Power iteration with two-sided bounds for the three-state quantum Potts model on a tetrahedron

The bonds ⟨ij⟩ are 1–2, 1–3, 1–4, 2–3, 2–4, 3–4. Each site has one of three colours. A bond with equal colours has energy J, and each change of one site's colour has amplitude −h. Enclose the lowest eigenvalue E₀ for
  (a) J = −3; h = 2
  (b) J = −4; h = 3

Bounds are rounded outwards (lower ones down, upper ones up). Percentages come from the rounded numbers as printed.

(a) No off-diagonal element is positive, so by Perron–Frobenius some ground state is nonnegative and has every symmetry. Up to the site permutations (1 2 3 4) and (1 2), and renaming the colours, the amplitudes (with their weights) are ψ₁ on AAAA (3), ψ₂ on AAAB (24), ψ₃ on AABB (18), ψ₄ on AABC (36). The weight w counts the configurations that share an amplitude. H is symmetric for the squared norm Σ wψ², and ⟨H⟩ = Σ wψ(Hψ)/Σ wψ². On the amplitudes, H acts as
  (Hψ)₁ = −18ψ₁ − 16ψ₂
  (Hψ)₂ = −2ψ₁ − 11ψ₂ − 6ψ₃ − 6ψ₄
  (Hψ)₃ = −8ψ₂ − 6ψ₃ − 8ψ₄
  (Hψ)₄ = −4ψ₂ − 4ψ₃ − 11ψ₄

For any positive ψ, E₀ lies between the least and the greatest ratio Hψ/ψ (Collatz–Wielandt), taken entry by entry. A well-chosen constant minus H amplifies the ground state. Apply −12 − H repeatedly, removing common factors. Each row gives valid bounds, rounded outwards, with the first entry that sets each, and the best are kept:
ψ | Hψ | least ratio | greatest ratio
(1, 1, 1, 1) | (−34, −25, −22, −19) | −34.0000 (ψ₁) | −19.0000 (ψ₄)
(22, 13, 10, 7) | (−604, −289, −220, −169) | −27.4546 (ψ₁) | −22.0000 (ψ₃)
(340, 133, 100, 85) | (−8248, −3253, −2344, −1867) | −24.4587 (ψ₂) | −21.9647 (ψ₄)
The last ψ has ⟨H⟩ = −28728756/1211436 ≤ −23.7146.

Hence −24.4587 ≤ E₀ ≤ −23.7146, a gap of 13% of the trial energy's depth below the best unsymmetrized configuration (at −18). Numerically (uncertified) E₀ ≈ −23.7988, so the lower bound has 89% of the slack.

(b) Now
  (Hψ)₁ = −24ψ₁ − 24ψ₂
  (Hψ)₂ = −3ψ₁ − 15ψ₂ − 9ψ₃ − 9ψ₄
  (Hψ)₃ = −12ψ₂ − 8ψ₃ − 12ψ₄
  (Hψ)₄ = −6ψ₂ − 6ψ₃ − 16ψ₄

Apply −16 − H repeatedly:
ψ | Hψ | least ratio | greatest ratio
(1, 1, 1, 1) | (−48, −36, −32, −28) | −48.0000 (ψ₁) | −28.0000 (ψ₄)
(8, 5, 4, 3) | (−312, −162, −128, −102) | −39.0000 (ψ₁) | −32.0000 (ψ₃)
(92, 41, 32, 27) | (−3192, −1422, −1072, −870) | −34.6957 (ψ₁) | −32.2222 (ψ₄)
(860, 383, 280, 219) | (−29832, −12816, −9464, −7482) | −34.6884 (ψ₁) | −33.4621 (ψ₂)
The last ψ has ⟨H⟩ = −301457880/8877132 ≤ −33.9589.

Hence −34.6884 ≤ E₀ ≤ −33.9589, a gap of 7.3% of the trial energy's depth below the best unsymmetrized configuration (at −24). Numerically E₀ ≈ −33.9722, so the lower bound has 98% of the slack.